Hydrogen in a hard sphere with a cubic field

In atomic units and without spin, H = ½p² − 1/r − 0.0008(x⁴ + y⁴ + z⁴ − 3x²y² − 3y²z² − 3z²x²) in the continuum ball r < 6, with ψ = 0 at its wall. Enclose E, the lowest level with L_z ≡ 2 mod 4, even parity in y and even parity in z. Levels are counted within that sector.

Bounds are rounded outwards (lower ones and floors down, upper ones up). Gaps come from the printed numbers.

Split off U = −0.0008(x⁴ + y⁴ + z⁴ − 3x²y² − 3y²z² − 3z²x²), which is at least −1.0368 in the ball. The rest separates, and local energies bound its first levels:
level | orbital (m) | at least | with U = −1.0368
1 | 3d (2) | 0.1803 | −0.8565
2 | 5g (2) | 0.6875 | −0.3493
3 | 4d (2) | 0.8020 | −0.2348
4 | 7i (2) | 1.3092 | 0.2724
5 | 7i (6) | 1.3092 | 0.2724
6 | 6g (2) | 1.6100 | 0.5732
7 | 5d (2) | 1.7164 | 0.6796
8 | 9l (2) | 2.0562 | 1.0194

Try f = r²(6 − r)Y(2, 2), where Y(ℓ, m) are normalized spherical harmonics with Condon–Shortley signs, taken real and going as cos mφ.
  (x⁴ + y⁴ + z⁴ − 3x²y² − 3y²z² − 3z²x²)Y(2, 2) = r⁴[(2/7)Y(2, 2) − (40√3/231)Y(4, 2) + (5√10010/2002)Y(6, 6) + (0.16847)Y(6, 2)], and ⟨r⁴⟩ = 54432/143.
With ⟨½p²⟩ = 1/2 and ⟨1/r⟩ = 1/4, E ≤ 0.5 − 0.25 − 0.087004 ≤ 0.1630, and the variance is 0.1162. Temple's bound E ≥ ⟨H⟩ − variance/(ρ − ⟨H⟩) needs a floor ρ under level 2 but above ⟨H⟩, and −0.3493 is too low.

To raise it, replace U by sU − 1.0368(1 − s), so that every level rises with s. A floor ρ for one level then stays valid at larger s. There, each negative root of (H − ρ)v = μ(H − ρ)²v in a basis gives a floor ρ + 1/μ for one of the levels below (Lehmann). With 100 polynomials, and each s chosen beforehand from their Ritz values:
s | floor used | new floors, from level 1 | seconds, given the matrices
0.3 | 1.0194 for level 8 | −0.5642, −0.0453, 0.0600, 0.5602, 0.5699, 0.8772, 0.9759 | 0.005
0.35 | 0.9759 for level 7 | −0.5159, 0.0045, 0.1097, 0.6080, 0.6193, 0.9269 | 0.008
0.65 | 0.9269 for level 6 | −0.2283, 0.2979, 0.4113, 0.8935, 0.9148 | 0.006
1 | 0.8935 for level 4 | 0.1014, 0.6299, 0.7700 | 0.004
With ρ = 0.6299 as the floor for level 2, the single function f gives about 0.16300 − 0.1162/0.4669, so E ≥ −0.09. Four orthogonal functions, each normalized, do better:
function | row of H | row of H² | coefficient
r²(6 − r)Y(2, 2) | 0.1630, 0.1873, 0.1059, −0.0911 | 0.14277, 0.49699, 0.13803, −0.17856 | 50
r²(6 − r)(r − 21/5)Y(2, 2) | 0.1873, 0.9484, 0.0862, −0.0879 | 0.49699, 2.20432, 0.25633, −0.33129 | −11
r⁴(6 − r)Y(4, 2) | 0.1059, 0.0862, 0.8510, 0.0545 | 0.13803, 0.25633, 1.45236, 0.13744 | −1
r⁶(6 − r)Y(6, 6) | −0.0911, −0.0879, 0.0545, 1.5930 | −0.17856, −0.33129, 0.13744, 4.93316 | 1
That mixture has ⟨H⟩ ≈ 302.6916/2623 ≈ 0.1154, ⟨H²⟩ ≈ 64.338/2623 ≈ 0.02453 and variance 0.0112, so 0.093 ≤ E ≤ 0.116.

Lehmann's lower bound is Temple's for the best mixture. Here it and Ritz's upper bound use polynomials in r, x, y and z that vanish at the wall, and Δ ≈ 0.529 is the distance to level 2.
degree | functions | Lehmann from 0.6299 | Ritz | gap/Δ | seconds, given the matrices
3 | 1 | −0.09 | 0.17 | 0.49 | 0.005
4 | 2 | 0.091 | 0.121 | 0.057 | 0.004
5 | 4 | 0.096 | 0.111 | 0.028 | 0.004
6 | 6 | 0.097 | 0.110 | 0.025 | 0.004
7 | 10 | 0.0992 | 0.1034 | 0.0079 | 0.004
9 | 20 | 0.10132 | 0.10154 | 4.2e-4 | 0.004
11 | 35 | 0.101402 | 0.101442 | 7.6e-5 | 0.007
13 | 56 | 0.1014252 | 0.1014277 | 4.7e-6 | 0.01
16 | 100 | 0.101427170 | 0.101427235 | 1.2e-7 | 0.008
The first floor, −0.3493, is below E itself.

The best function has ⟨x⁴ + y⁴ + z⁴ − 3x²y² − 3y²z² − 3z²x²⟩ ≈ 131 (f has 109), and its largest weights are 0.9720 on Y(2, 2), 0.0210 on Y(4, 2), 0.0047 on Y(6, 6), 0.0021 on Y(6, 2) and 6.7e-5 on Y(8, 6) (uncertified).

Scaling the applied field:
factor | steps in s | level 2's floor before | after | lower | upper
0.1 | 1 | 0.5838 | 0.6860 | 0.174483 | 0.174484
0.3 | 1 | 0.3764 | 0.6804 | 0.161561 | 0.161562
0.7 | 2 | −0.0383 | 0.6570 | 0.130321 | 0.130322
1 | 4 | −0.3493 | 0.6299 | 0.101427 | 0.101428
1.3 | 5 | −0.6604 | 0.5977 | 0.067047 | 0.067048